A Delsarte–Yudin test of the axes through the 5-element subsets of 10 objects as a ground state of −ln r on ℝP⁸

N = 126 undirected axes in ℝ⁹ act as classical particles. Two at an angle θ have the distance r = sin θ. The energy E sums −ln r over all 7875 pairs, and E₀ is its minimum. The candidate is the axes through the vectors in ℝ¹⁰ with 5 entries 5 and 5 entries −5, normalized, in the hyperplane of zero sum.

Bounds are rounded outwards (lower ones down, upper ones up). Unlike other decimals, differences from a bound (also as percentages) use its printed value.

Each has squared length 250. Moving j of the positive entries, in C(5, j) C(5, j) ways, lowers the dot product by 100j, so the inner product of the unit vectors is 1 − (2/5)j. Opposite points share an axis, so the counts at ± each inner product are added and halved.

With t = cos²θ, a pair has f(t) = −½ ln(1 − t). The zonal polynomials of ℝP⁸ are P₁ = (9t − 1)/8, P₂ = (143t² − 66t + 3)/80, P₃ = (221t³ − 195t² + 39t − 1)/64, … Decimals are calculated from unrounded values, and then rounded.
t | partners n | f | P₁ | P₂ | P₃
1/25 | 100 | 0.020411 | −2/25 | 23/3125 | 64/15625
9/25 | 25 | 0.22314 | 7/25 | −87/3125 | −469/15625
So E/N = ½ Σ n f = 3.8098. The candidate's structure factors S_k = 1 + Σ n P_k are S₁ = 0, S₂ = 26/25, S₃ = 412/625, so it's a 1-design. Any configuration's S_k are sums of squares, and for h = Σ c_k P_k,
2E/N = 126c₀ − h(1) + Σ n (f − h) + Σ_(k≥1) c_k S_k.
A bound needs h ≤ f and c₁, c₂, … ≥ 0.

Interpolating f at its own 1/25, 1/25, 9/25, 9/25 gives Newton coefficients 0.020411, 0.52083, 0.35221, 0.34184, and h = 0.065938 + 0.60006 P₁ + 0.28163 P₂ + 0.098996 P₃. It proves E₀/N ≥ 3.630, and misses the candidate by (c₂S₂ + c₃S₃)/2 ≈ 0.18.

In an ideal 2-design, the 125 partners would have Σt = 13, Σt² = 31/11. Radau quadrature puts them at 0 and the root of 143t − 31, that is at 0, 0.2168, with weights 65.03, 59.97. Let h touch f nearby. The divided differences of f at 0, 1/5, 1/5 are
order 0: 0, 0.11157, 0.11157
order 1: 0.55786, 0.625
order 2: 0.33571
Newton's products expand as
t = 1/9 + (8/9) P₁
t(t − 1/5) = 4/495 + (136/585) P₁ + (80/143) P₂
So h = 0.064697 + 0.57392 P₁ + 0.18781 P₂. The slack f − h = t(t − 1/5)² f⁽³⁾(ξ)/6 is nonnegative, like every derivative of f. Hence E₀/N ≥ (126c₀ − h(1))/2 ≈ (126 × 0.064697 − 0.8264)/2, and
3.662 ≤ E₀/N ≤ 3.810.

These bounds differ by 0.148, which is 44% of the 0.339 saved over random positions. Of the slack, 8.3% comes from t = 1/25, 25.3% from t = 9/25 and 66.4% from S₂. The candidate is not a ground state: numerical descent reaches a verified E/N ≤ 3.672, which is below the candidate's E/N by 0.138, or 93% of the gap. So 3.662 ≤ E₀/N ≤ 3.672.

Lower degrees give 3.43 (degree 1, contacts at 0.104).